Testing six moments of three qubits

X, Y, Z are Pauli matrices. Does any state have these means?
  (a) ⟨X₁⟩ = 0, ⟨Z₁⟩ = −0.6, ⟨Y₁Y₃⟩ = −0.4, ⟨Z₂X₃⟩ = −0.7, ⟨Z₂Z₃⟩ = 0, ⟨Z₁Z₂X₃⟩ = −0.2
  (b) ⟨X₁⟩ = 0, ⟨Z₁⟩ = 0.6, ⟨Y₁Y₃⟩ = 0.5, ⟨Z₂X₃⟩ = −0.9, ⟨Z₂Z₃⟩ = 0.4, ⟨Z₁Z₂X₃⟩ = −0.7
  (c) ⟨X₁⟩ = 0.7, ⟨Z₁⟩ = 0.3, ⟨Y₁Y₃⟩ = 0, ⟨Z₂X₃⟩ = −0.7, ⟨Z₂Z₃⟩ = −0.5, ⟨Z₁Z₂X₃⟩ = −0.6
  (d) ⟨X₁⟩ = 0.5, ⟨Z₁⟩ = −0.8, ⟨Y₁Y₃⟩ = 0.1, ⟨Z₂X₃⟩ = −0.4, ⟨Z₂Z₃⟩ = −0.7, ⟨Z₁Z₂X₃⟩ = 0.7

(a) For A = x₁ + x₂·Z₁ + x₃·iY₁ + x₄·Z₂X₃ + x₅·iY₃ with real x, every state has ⟨A†A⟩ = xᵀMx ≥ 0. Here Mᵢⱼ is the real part of ⟨Oᵢ†Oⱼ⟩, for the operators O in A:
  M₁₁ = 1; M₁₂ = ⟨Z₁⟩; M₁₃ = 0; M₁₄ = ⟨Z₂X₃⟩; M₁₅ = 0
  M₂₂ = 1; M₂₃ = ⟨X₁⟩; M₂₄ = ⟨Z₁Z₂X₃⟩; M₂₅ = 0
  M₃₃ = 1; M₃₄ = 0; M₃₅ = ⟨Y₁Y₃⟩
  M₄₄ = 1; M₄₅ = −⟨Z₂Z₃⟩
  M₅₅ = 1
With the given numbers, M = [[1, −0.6, 0, −0.7, 0], [−0.6, 1, 0, −0.2, 0], [0, 0, 1, 0, −0.4], [−0.7, −0.2, 0, 1, 0], [0, 0, −0.4, 0, 1]]. No principal 2 × 2 minor is negative. Completing squares,
  10xᵀMx = (2/5)(5x₃ − 2x₅)² + (42/5)x₅² + (2/5)(−3x₁ + 5x₂ − x₄)² + (1/160)(32x₁ − 41x₄)² − (29/32)x₄².

The squared forms are independent, so a negative coefficient makes xᵀMx negative for some x, and no state has these means. For example, A = 3 + 2Z₁ + 2Z₂X₃ demands 17 + 12⟨Z₁⟩ + 12⟨Z₂X₃⟩ + 8⟨Z₁Z₂X₃⟩ ≥ 0, but 17 + 12·(−0.6) + 12·(−0.7) + 8·(−0.2) = −0.2.

(b) With the given numbers, M = [[1, 0.6, 0, −0.9, 0], [0.6, 1, 0, −0.7, 0], [0, 0, 1, 0, 0.5], [−0.9, −0.7, 0, 1, −0.4], [0, 0, 0.5, −0.4, 1]]. Completing squares,
  10xᵀMx = (5/2)(2x₃ + x₅)² + (1/30)(−8x₄ + 15x₅)² + (1/10)(10x₁ + 6x₂ − 9x₄)² + (2/5)(4x₂ − x₄)² − (19/30)x₄².

No state has these means: A = 2 + Z₁ − iY₁ + 3Z₂X₃ + 2iY₃ demands 19 + 4⟨Z₁⟩ + 12⟨Z₂X₃⟩ − 2⟨X₁⟩ + 6⟨Z₁Z₂X₃⟩ − 4⟨Y₁Y₃⟩ − 12⟨Z₂Z₃⟩ ≥ 0, but 19 + 4·0.6 + 12·(−0.9) + 6·(−0.7) − 4·0.5 − 12·0.4 = −0.4.

(c) With the given numbers, M = [[1, 0.3, 0, −0.7, 0], [0.3, 1, 0.7, −0.6, 0], [0, 0.7, 1, 0, 0], [−0.7, −0.6, 0, 1, 0.5], [0, 0, 0, 0.5, 1]]. Completing squares,
  10xᵀMx = (5/2)(x₄ + 2x₅)² + (1/10)(7x₂ + 10x₃)² + (1/10)(10x₁ + 3x₂ − 7x₄)² + (13/20)(−3x₂ + 2x₄)² − (33/20)x₂².

No state has these means: A = 1 + 2Z₁ − iY₁ + 2Z₂X₃ − iY₃ demands 11 + 4⟨Z₁⟩ + 4⟨Z₂X₃⟩ − 4⟨X₁⟩ + 8⟨Z₁Z₂X₃⟩ + 2⟨Y₁Y₃⟩ + 4⟨Z₂Z₃⟩ ≥ 0, but 11 + 4·0.3 + 4·(−0.7) − 4·0.7 + 8·(−0.6) + 4·(−0.5) = −0.2.

(d) With the given numbers, M = [[1, −0.8, 0, −0.4, 0], [−0.8, 1, 0.5, 0.7, 0], [0, 0.5, 1, 0, 0.1], [−0.4, 0.7, 0, 1, 0.7], [0, 0, 0.1, 0.7, 1]]. Completing squares,
  10xᵀMx = (2/5)(5x₁ − 4x₂ − 2x₄)² + (1/10)(5x₂ + 10x₃ + x₅)² + (1/110)(11x₂ + 38x₄ − 5x₅)² + (4/7315)(120x₄ + 133x₅)² − (1676/133)x₄².

No state has these means: A = 1 + 2Z₁ − iY₁ − Z₂X₃ + iY₃ demands 8 + 4⟨Z₁⟩ − 2⟨Z₂X₃⟩ − 4⟨X₁⟩ − 4⟨Z₁Z₂X₃⟩ − 2⟨Y₁Y₃⟩ + 2⟨Z₂Z₃⟩ ≥ 0, but 8 + 4·(−0.8) − 2·(−0.4) − 4·0.5 − 4·0.7 − 2·0.1 + 2·(−0.7) = −0.8.